The saturation field of the spin-1 XXZ chain with single-ion anisotropy and biquadratic exchange

Each site n ∈ ℤ has a spin Sₙ of length 1 (ħ = 1), and

H = H₀ − h Sᶻ_total, with H₀ = Σₙ [SˣₙSˣₙ₊₁ + SʸₙSʸₙ₊₁ + 2 SᶻₙSᶻₙ₊₁ − 0.25 (Sᶻₙ)² − (Sₙ·Sₙ₊₁)²].

Bracket h_sat, the least h at which the polarized state is a ground state.

Bounds and percentage ranges are rounded outwards (lower ends down, upper ends up). Excesses come from the printed numbers.

The polarized state has ⟨H₀⟩ = 2 × 1 − 0.25 × 1 − 1 = 0.75 per site. A magnon (one spin lowered by a step) of momentum k costs h + T(k), with T(k) = −3.75 + 2 cos k.

With u = cos k, h + T = h + 2u − 3.75. This is h − 1.75 at k = 0 and h − 5.75 at k = π. Over all k, the largest root in h occurs at k = π. Below it a magnon lowers the energy, so h_sat ≥ h₁ = 5.75, where h + T = 2(u + 1).

N magnons that change H₀ by E prove h_sat ≥ −E/N. A site named twice is lowered twice. On Bloch sums of the magnon pairs S₁S₁, S₁S₂, S₁S₃ and S₁S₄ with momentum 0, H₀ changes by [[−12, 4, 0, 0], [4, −6.5, 2, 0], [0, 2, −7.5, 2], [0, 0, 2, −7.5]], with lowest level at most −14.2525, so h_sat ≥ 7.1262, above h₁. Each row below limits the span from the first magnon to the last, in sites, which cramps the larger N.

N | greatest span | states | momentum | mean span | h_sat ≥ | above h₁?
2 | 48 | 49 | 0 | 0.3 | 7.1270 | yes
3 | 24 | 324 | π | 11.4 | 6.6586 | yes
4 | 12 | 430 | 0 | 7.1 | 7.0817 | yes
5 | 8 | 378 | π | 6.3 | 6.6116 | yes
6 | 6 | 216 | 0 | 5.3 | 6.4108 | yes

The two magnons favour S₁S₁ (74%), S₁S₂ (23%) and S₁S₃ (2.5%), with the rest spread over other configurations.

From above, H is the sum of the translates of

K = Sˣ₁Sˣ₂ + Sʸ₁Sʸ₂ + 2 Sᶻ₁Sᶻ₂ − (1/8) [(Sᶻ₁)² + (Sᶻ₂)²] − (S₁·S₂)² − h[(1/2) (Sᶻ₁ + Sᶻ₂)],

whose polarized state lies below all its states with 1, 2, 3 and 4 magnons beyond h ≈ 5.750, 7.637, 1.917 and 0.000, so h_sat ≤ 7.637. Longer runs of sites, and added terms that cancel between translates, give these upper bounds:

cluster | equal shares | best terms added | excess over 7.1270 | time
S₁S₂ | 7.637 | 7.637 | 7.2% | 0.06 s
S₁S₂S₃ | 8.939 | 7.309 | 2.6% | 0.09 s
S₁…S₄ | 8.739 | 7.191 | 0.90% | 0.1 s
S₁…S₅ | 8.494 | 7.149 | 0.31% | 0.3 s

So 7.1270 ≤ h_sat ≤ 7.149, which exceeds h₁ by 23.9 to 24.4%. The lower bound comes from the row with N = 2 and greatest span 48, and the upper from the row S₁…S₅, by separate certificates that are not printed.

With coupling g on (Sₙ·Sₙ₊₁)², and 2, 3 and 4 magnons kept within spans of only 32, 16 and 10 sites, which can understate or hide their binding:

g | h₁ | reached at | from 2 to 4 magnons | best upper bound on S₁…S₅
−0.25 | 5.75 | k = π | not needed | 5.7501
−0.5 | 5.75 | k = π | 5.9645 (N = 2) | 6.0130
−1.5 | 5.75 | k = π | 8.3518 (N = 2) | 8.3629
−2 | 5.75 | k = π | 9.5893 (N = 2) | 9.5959
−3 | 5.75 | k = π | 12.0766 (N = 2) | 12.0798